A nuclear rotor with a frozen quasiparticle at spin 41/2: bounds from sums of squares

A rigid core with rotational constants a_k = 1, 3, 6 carries a fixed angular momentum j = (0, 0, 9/2). Its energy is Σ a_k (S_k − j_k)², less the constant 121.5. On the 42 states of S = 41/2, with [S_x, S_y] = iS_z,
H = S_x² + 3 S_y² + 6 S_z² − 54 S_z.
Bound the lowest eigenvalue E.

Bounds are rounded outwards (lower ones down, upper ones up). Gaps and percentages come from the printed numbers, unless stated otherwise.

A coherent state along the unit vector n has ⟨S_x²⟩ = 410 n_x² + 10.25, so ⟨H⟩ = 410 n_x² + 1230 n_y² + 2460 n_z² − 1107 n_z + 102.5. At n = (√0.9271, 0, 0.27), E ≤ 363.06. At the unrounded minimum the curvatures of ⟨H⟩/S are 80.00 and 185.4, so harmonic fluctuations would lower its 363.055 by (√185.4 − √80.00)²/4, to 357.598 (uncertified). With m the projection on the unrounded best n, the states m = 39/2 and 37/2 lie 133 and 260 above m = 41/2, and |⟨41/2|H|37/2⟩| ≈ 37.7. Mixing m ≥ 37/2 gives E ≤ 357.660, m ≥ 33/2 gives E ≤ 357.321, m ≥ 25/2 gives E ≤ 357.294 and m ≥ 9/2 gives E ≤ 357.293.

Berezin–Lieb. H is an integral over coherent-state projectors, which resolve the identity, of a function found by S_x → 21.5 n_x and S_x² → 21.5·22 n_x² − 10.75. So E is at least that function's minimum on the sphere. The function is 473 n_x² + 1419 n_y² + 2838 n_z² − 1161 n_z − 107.5. Adding −473 (n² − 1) and completing squares, E ≥ −107.5 + 473 − 580.5²/2365 ≥ 223.01.

Real squares. Adding −1 times the Casimir S_x² + S_y² + S_z² = 440.75 gives H − 440.75 = 2 S_y² + 5 S_z² − 54 S_z. Completing each square, E ≥ 440.75 − 27²/5 ≥ 294.95. Equality would need the sharp values S_y = 0 and S_z = 5.4, against ΔS_x ΔS_y ≥ |⟨S_z⟩|/2 = 2.7. Complex squares A†A, with A linear in the spin, could also use the commutators, but here the best of them give only 294.98.

Diagonalization gives E ≤ 357.29285, which is about 5.76 below the best coherent state's 363.055. Gaps are shares of that 5.76. The harmonic estimate is too high by 5.3%. The best sums of squares of polynomials of degree d in the spin give these bounds, beside the (uncertified) moments of their dual solutions. Each row has its own certificate, which isn't printed.
d | operators | E ≥ | gap | ⟨S_x²⟩ | ⟨S_y²⟩ | ⟨S_z²⟩ | ⟨S_z⟩ | time
1 | 4 | 294.98541 | 1082% | 411.59 | 0.02 | 29.14 | 5.40 | 30 ms
2 | 9 | 357.06565 | 3.9% | 388.65 | 16.05 | 36.05 | 5.48 | 70 ms
3 | 16 | 357.29255 | 0.0052% | 388.72 | 15.77 | 36.26 | 5.49 | 0.2 s
exact | – | 357.29284 | – | 388.72 | 15.77 | 36.26 | 5.49 | –

For other spins, with the linear terms multiplied by S/20.5, the energy, that scale and each method's gap are below. The row S = 41/2 uses the figures above, and the others unrounded ones.
S | E ≤ | scale | Berezin–Lieb | real squares | d = 1 | d = 2
5 | 36.32 | 1.55 | 2280% | 967% | 965% | 15%
10 | 105.61 | 2.87 | 2342% | 1055% | 1053% | 8.3%
41/2 | 357.30 | 5.76 | 2331% | 1082% | 1082% | 3.9%
41 | 1263.69 | 11.4 | 2322% | 1094% | 1094% | 2.0%
82 | 4723.17 | 22.7 | 2317% | 1100% | 1100% | 0.97%